Gap of a valence-bond solid of spin 2

An infinite chain repeats the sites A, B, of spins 2, 2. H = Σhᵢ has P(4) on AB and P(2) + 2P(3) + P(4) on BA, where P(J) projects two neighbours on total spin J. Bound the bulk gap Δ.

All bounds are rounded outwards (lower ones down, upper ones up). The percentage width comes from the printed bounds, as does the percentage after “at least”, which is rounded down.

The ground state Ω has n = 1, 3 spin-½ singlets on AB, BA, which caps J at 3, 1, and is unique by the AKLT argument. With x = Sᵢ·Sᵢ₊₁:
AB: J = 0, 1, 2, 3, 4 has x = −6, −5, −3, 0, 4, so h = (x + 6)(x + 5)(x + 3)x/2520
BA: J = 0, 1, 2, 3, 4 has x = −6, −5, −3, 0, 4, so h = (x + 6)(x + 5)(x² − 9x + 24)/360

Upper bounds. The single mode ΣuᵢSᵢᶻΩ is orthogonal to Ω. Sᵢᶻ raises a bond's total spin J by at most 1, so the bond costs K|uᵢ − uᵢ₊₁|², with K the product of the top J's probability, the mean squared matrix element and the first penalty. Correlations are ⟨SᵢᶻSⱼᶻ⟩ = (Sᵢ+1)(Sⱼ+1)/3 times −n/(n+2) for each bond between.
bond | J: probability | squared element | K | −n/(n+2)
AB | 0: 1/10, 1: 27/100, 2: 7/20, 3: 7/25 | 3 → 4: 3/7 | 3/25 | −1/3
BA | 0: 2/5, 1: 3/5 | 1 → 2: 7/6 | 7/10 | −3/5
For uᵢ = (−1)ⁱ a cell has energy 82/25 and squared norm 14, so Δ ≤ 41/175. Optimizing a plane wave that alters Ω's matrix-product tensors on 1, 2, 3 sites (10, 62, 202 parameters, 0.2 s) gives Δ ≤ 0.198, 0.1680, 0.1662 at a phase per cell of 0. On 2 sites, waves with Sᶻ = 0, 1, 2 give 0.1680, 0.1680, 0.462.

On three sites the penalized spins of the two bonds overlap by 6j symbols. The lowest sectors of h₁ + h₂ with several states in which both bonds can be penalized:
sites | total spin | bond spins | overlaps | least nonzero level
ABA | 2 | 4 × 2,3,4 | [[6√5/35,3√7/70,1/70]] | (E − 1)(700E³ − 2800E² + 3379E − 1176) = 0, E = 0.6071
ABA | 3 | 4 × 2,3,4 | [[3√10/14,√21/14,1/14]] | (E − 1)(2E − 3)(14E² − 35E + 8) = 0, E = (35 − √777)/28
ABA | 4 | 4 × 2,3,4 | [[√110/14,√77/14,3/14]] | 1
ABA | 5 | 4 × 3,4 | [[√3/2,1/2]] | 4E² − 16E + 13 = 0, E = (4 − √3)/2
BAB has the same least levels as ABA.
Over all sectors, listed or not, the nonzero levels are at least 0.2544 on ABA and BAB. As H² ≥ Σ(hᵢ + hᵢ₊₁)² − Σhᵢ², and h² is at most its largest weight times h, H² ≥ γH holds with γ, set by BA, equal to 0.2544 + 0.2544 − 2, which is not positive.

Lower bounds. Let εₘ be the least nonzero level of m consecutive terms with open ends. Terms more than 1 apart commute, so their products are ≥ 0, and ‖h‖ ≤ 2. Squaring the block and adding its translates, as Knabe did, then gives Δ ≥ (mεₘ − 2)/(m − 1), which no length below makes positive. More flexibly, a semidefinite program makes Σᵢⱼhᵢhⱼ/(m − |i − j|) − γΣhᵢ/m + Y⊗1 − 1⊗Y ≥ 0 on the block, where Y acts on the excited states of m − 1 terms, within each total spin. Over all translates Y cancels and only distant products are missing, so H² ≥ γH and Δ ≥ γ.
m | largest matrix | εₘ ≥ | its total spin and sites | unknowns in Y | γ | seconds
2 | 5 | 0.2544 | 3, ABA | 4 | fails (≈ −0.54) | 0.04
3 | 17 | 0.2308 | 3, ABAB | 68 | 0.0674 | 0.2
4 | 70 | 0.2069 | 3, ABABA | 1103 | 0.1582 | 2
5 | 295 | 0.1972 | 4, ABABAB | – | not run | 0.5

What mattered at m = 4. Each version of that inequality is limited by a worst block state (uncertified), whose products at distance 0, 1, … add up to about the best γ, in units of its energy. With Y = 0 it has 17, 33, 33, 17% of its energy on successive terms (averaged over degenerate states), whereas Y forces equal shares, on average over where the block starts.
version | % of its energy in the leading parts of h | products by distance | γ
Y = 0 | AB(4): 52, BA(2): 45, BA(3): 3, the rest: <1 | 1.027, −1.167, 0.127, 0.002 | none
no products beyond distance 1 | AB(4): 52, BA(2): 43, BA(3): 5, the rest: <1 | 1.044, −1.160 | none
full | AB(4): 53, BA(2): 45, BA(3): 2, the rest: <1 | 1.021, −1.000, 0.134, 0.003 | 0.1582

So 0.1582 ≤ Δ ≤ 0.1662, a width of 4.8% of the upper bound. The bound from the best explicit u above is too high by at least 40%.